Width of the third band of the optical superlattice 1.5 cos 2x − 3 cos 8x + 4 cos 10x

An atom on the infinite line has H = −d²/dx² + V with V = 1.5 cos 2x − 3 cos 8x + 4 cos 10x, of period π, in recoil units. Bound the width of band 3, counting the lowest as 1.

Bounds are rounded outwards (lower ones down, upper ones up). Percentages, and bounds on the width for this V, come from the printed numbers.

V is even, so by Floquet theory gap n lies between the levels aₙ and bₙ that grow out of cos nx and sin nx. Band 3 runs from max(a₂, b₂) to min(a₃, b₃), and bounding all four as below shows that these are a₂ and b₃. Adding the amplitudes gives V ≥ v = −8.5.

a₂ is the second level among 1, cos 2x, cos 4x, …, where
V × 1 = 1.5 cos 2x − 3 cos 8x + 4 cos 10x
V cos 2x = 0.75 + 0.75 cos 4x − 1.5 cos 6x + 2 cos 8x − 1.5 cos 10x + 2 cos 12x
V cos 4x = 0.75 cos 2x − 1.5 cos 4x + 2.75 cos 6x − 1.5 cos 12x + 2 cos 14x
Twice the mean of f(H − E)g, for f and g up to cos 4x, is the matrix

  [−2E, 1.5, 0]
  [1.5, 4 − E, 0.75]
  [0, 0.75, 14.5 − E]

At E = 4.22 its pivots in Gaussian elimination (exact in sign) are −8.44, 0.0466 and −1.79. As two are negative, min–max gives a₂ < 4.22. On the omitted waves H − E ≥ q² + v − E, where q ≥ 6 is the wave number. So the Schur complement is at least the matrix minus Σ uuᵀ/(q² + v − E), with u each wave's column of couplings. For the lower bound take E = 4.01:

omitted | u | denominator
cos 6x | (0, −1.5, 2.75) | 36 − 8.5 − 4.01 = 23.49
cos 8x | (−3, 2, 0) | 64 − 8.5 − 4.01 = 51.49
cos 10x | (4, −1.5, 0) | 100 − 8.5 − 4.01 = 87.49
cos 12x | (0, 2, −1.5) | 144 − 8.5 − 4.01 = 131.49
cos 14x | (0, 0, 2) | 196 − 8.5 − 4.01 = 183.49

The entries that change are
(1, 1): −8.02 − 9/51.49 − 16/87.49 ≈ −8.3777
(1, 2): 1.5 + 6/51.49 + 6/87.49 ≈ 1.6851
(2, 2): −0.01 − 2.25/23.49 − 4/51.49 − 2.25/87.49 − 4/131.49 ≈ −0.2396
(2, 3): 0.75 + 4.125/23.49 + 3/131.49 ≈ 0.9484
(3, 3): 10.49 − 7.5625/23.49 − 2.25/131.49 − 4/183.49 ≈ 10.1291

The pivots become −8.38, 0.0993 and 1.07. As only one is negative, a₂ ≥ 4.01.

b₃ is the second level among sin x, sin 3x, sin 5x, …, where
V sin x = −0.75 sin x + 0.75 sin 3x + 1.5 sin 7x − 3.5 sin 9x + 2 sin 11x
V sin 3x = 0.75 sin x + 2.25 sin 5x − 2 sin 7x − 1.5 sin 11x + 2 sin 13x
V sin 5x = 2.25 sin 3x − 2 sin 5x + 0.75 sin 7x − 1.5 sin 13x + 2 sin 15x
Up to sin 5x the matrix is

  [0.25 − E, 0.75, 0]
  [0.75, 9 − E, 2.25]
  [0, 2.25, 23 − E]

At E = 8.72 its pivots are −8.47, 0.346 and −0.334. As two are negative, b₃ < 8.72. For the lower bound take E = 8.54:

omitted | u | denominator
sin 7x | (1.5, −2, 0.75) | 49 − 8.5 − 8.54 = 31.96
sin 9x | (−3.5, 0, 0) | 81 − 8.5 − 8.54 = 63.96
sin 11x | (2, −1.5, 0) | 121 − 8.5 − 8.54 = 103.96
sin 13x | (0, 2, −1.5) | 169 − 8.5 − 8.54 = 151.96
sin 15x | (0, 0, 2) | 225 − 8.5 − 8.54 = 207.96

The entries that change are
(1, 1): −8.29 − 2.25/31.96 − 12.25/63.96 − 4/103.96 ≈ −8.59040
(1, 2): 0.75 + 3/31.96 + 3/103.96 ≈ 0.87272
(1, 3): 0 − 1.125/31.96 ≈ −0.03520
(2, 2): 0.46 − 4/31.96 − 2.25/103.96 − 4/151.96 ≈ 0.28688
(2, 3): 2.25 + 1.5/31.96 + 3/151.96 ≈ 2.31668
(3, 3): 14.46 − 0.5625/31.96 − 2.25/151.96 − 4/207.96 ≈ 14.40836

The pivots become −8.59, 0.376 and 0.161. As only one is negative, b₃ ≥ 8.54.

So 4.32 ≤ b₃ − a₂ ≤ 4.71. With other numbers of waves in each sector:

waves | a₂ | b₃ | uncertainty/width | time
2 | [3.95, 4.27] | [8.30, 9.07] | 24% | 3 ms
3 | [4.01, 4.22] | [8.54, 8.72] | 8.6% | 2 ms
4 | [4.049, 4.126] | [8.568, 8.619] | 2.8% | 2 ms
5 | [4.054, 4.092] | [8.568, 8.618] | 1.9% | 2 ms
6 | [4.054, 4.087] | [8.569, 8.603] | 1.5% | 2 ms
7 | [4.05624, 4.05671] | [8.57150, 8.57230] | 0.028% | 2 ms
8 | [4.056256, 4.056356] | [8.571534, 8.571571] | 0.0030% | 2 ms
9 | [4.056259, 4.056276] | [8.5715349, 8.5715415] | 0.00052% | 2 ms

The width therefore lies in [4.5152589, 4.5152825], about 90% of the free value 9 − 4.

A band's Wannier function is centred on x = 0 if its two edges have the same parity, and on π/2 otherwise (Kohn, Zak). Certified with up to 24 waves, and rounded outwards:

band | bottom | top | centre
1 | a₀ ≥ −0.48 | b₁ ≤ −0.06 | π/2
2 | a₁ ≥ 1.56 | b₂ ≤ 3.76 | π/2
3 | a₂ ≥ 4.05 | b₃ ≤ 8.58 | π/2
4 | a₃ ≥ 8.92 | a₄ ≤ 14.20 | 0
5 | b₄ ≥ 17.43 | b₅ ≤ 23.32 | 0

Changing one amplitude:

amplitude of cos 10x | width of band 3
−4 | [4.65, 4.66]
0 | [4.61, 4.62]
2 | [4.57, 4.58]
4 | [4.51, 4.52]
8 | [4.34, 4.35]
12 | [4.11, 4.12]